He⁺ in a spherical cavity with a harmonic potential and a Robin wall: Temple and Lehmann bounds

In atomic units, H = −½∇² − 2/r + 0.125r² acts in the 3D continuum region r < 3, with ∂ψ/∂r = −½ψ at r = 3. Enclose E, the lowest level with ℓ = 1. Levels are counted within that sector.

Bounds, including intermediate ones, are rounded outwards (lower ones down, upper ones up). Gaps and percentages come from the printed numbers.

If E < ρ ≤ E₂, the second level, then (H − E)(H − ρ) ≥ 0. That gives Temple's E ≥ ⟨H⟩ − variance/(ρ − ⟨H⟩) whenever ⟨H⟩ < ρ. A polynomial with one node whose local energy Hψ/ψ is proved to exceed 1.17 shows that E₂ does too. Rounding down, take ρ = 1.1.

Put r = 3x and write the radial function as r f(x). On 0 < x < 1,
  Hf = [−4x f″ − 16f′ − (48 − 81x³)f]/(72x).
The measure is x⁴ dx, and f needs f′(1) = −(5/2)f(1). The first three basis functions are
  f₁ = 7 − 5x,  Hf₁ = −(32/9)/x + 10/3 + (63/8)x² − (45/8)x³
  f₂ = 9x − 7x²,  Hf₂ = −2/x − 19/9 + (14/3)x + (81/8)x³ − (63/8)x⁴
  f₃ = 11x² − 9x³,  Hf₃ = −55/9 + (5/3)x + 6x² + (99/8)x⁴ − (81/8)x⁵
i, j | ⟨fᵢ, fⱼ⟩ | ⟨fᵢ, Hfⱼ⟩ | ⟨Hfᵢ, Hfⱼ⟩
1, 1 | 179/105 | 109/288 | 732167/1197504
1, 2 | 81/56 | 3989/8640 | 5781899/7983360
2, 2 | 319/252 | 2201/3960 | 15274921/17297280
1, 3 | 5/4 | 41021/83160 | 754405/943488
2, 3 | 403/360 | 66191/110880 | 34979753/34594560
3, 3 | 499/495 | 42737/65520 | 10472129/8648640

Alone, f₁ has ⟨H⟩ = 3815/17184 ≈ 0.2220 and variance 0.3094. Subtracting 0.3094/0.878 ≈ 0.3524 gives E ≥ −0.131.
The 2×2 secular equation ε² − 1.38203ε − 0.0425101 ≈ 0 has roots −0.030103 and 1.4122 (rounded up), so E ≤ −0.030103. Lehmann's vector, which maximizes the Temple bound, is near
  f = 2f₁ − f₂ = 14 − 19x + 7x²,
  Hf = −(46/9)/x + 79/9 − (14/3)x + (63/4)x² − (171/8)x³ + (63/8)x⁴,
with ⟨H⟩ = 37079/382404 ≈ 0.097 and variance 0.1784. Subtracting 0.1784/1.003 ≈ 0.178 gives E ≥ −0.081.
The 3×3 secular equation ε³ − 5.06759ε² + 4.34337ε + 0.288661 ≈ 0 has roots −0.061930, 1.1803 and 3.9494 (rounded up), so E ≤ −0.061930. Lehmann's vector is near
  f = 7f₁ − 9f₂ + 3f₃ = 49 − 116x + 96x² − 27x³,
  Hf = −(62/9)/x + 24 − 37x + (585/8)x² − (261/2)x³ + 108x⁴ − (243/8)x⁵,
with ⟨H⟩ = −45956/890409 ≈ −0.0516 and variance 0.02025. Subtracting 0.02025/1.152 ≈ 0.0176 gives E ≥ −0.0692.

More polynomials close the gap, which is given relative to Δ = E₂ − E ≈ 1.24:
functions | Ritz upper | Temple with Ritz's vector | Lehmann lower | gap/Δ | seconds
1 | 0.23 | −0.14 | −0.14 | 0.30 | 0.001
2 | −0.030 | −0.131 | −0.075 | 0.036 | 0.002
3 | −0.0619 | −0.0705 | −0.0686 | 0.0054 | 0.003
4 | −0.0630755 | −0.0630785 | −0.0630780 | 2.0e-6 | 0.005
6 | −0.06307566 | −0.06307632 | −0.06307620 | 4.4e-7 | 0.009
8 | −0.06307568598 | −0.06307568664 | −0.06307568646 | 3.9e-10 | 0.01

At ρ = 1.1, raising the lower bound from −0.0686 to −0.06307568646 closes 82% of the 3-function gap.

Local-energy bounds on the same level as the outer wall moves:
outer wall's r | lower | upper
2.1 | −0.2143 | −0.2142
2.7 | −0.1110 | −0.1109
3 | −0.0631 | −0.0630
3.9 | −0.0009 | −0.0008
Enlarging the cavity from 2.1 to 2.7 raises the level, which couldn't happen with ψ = 0 on that wall.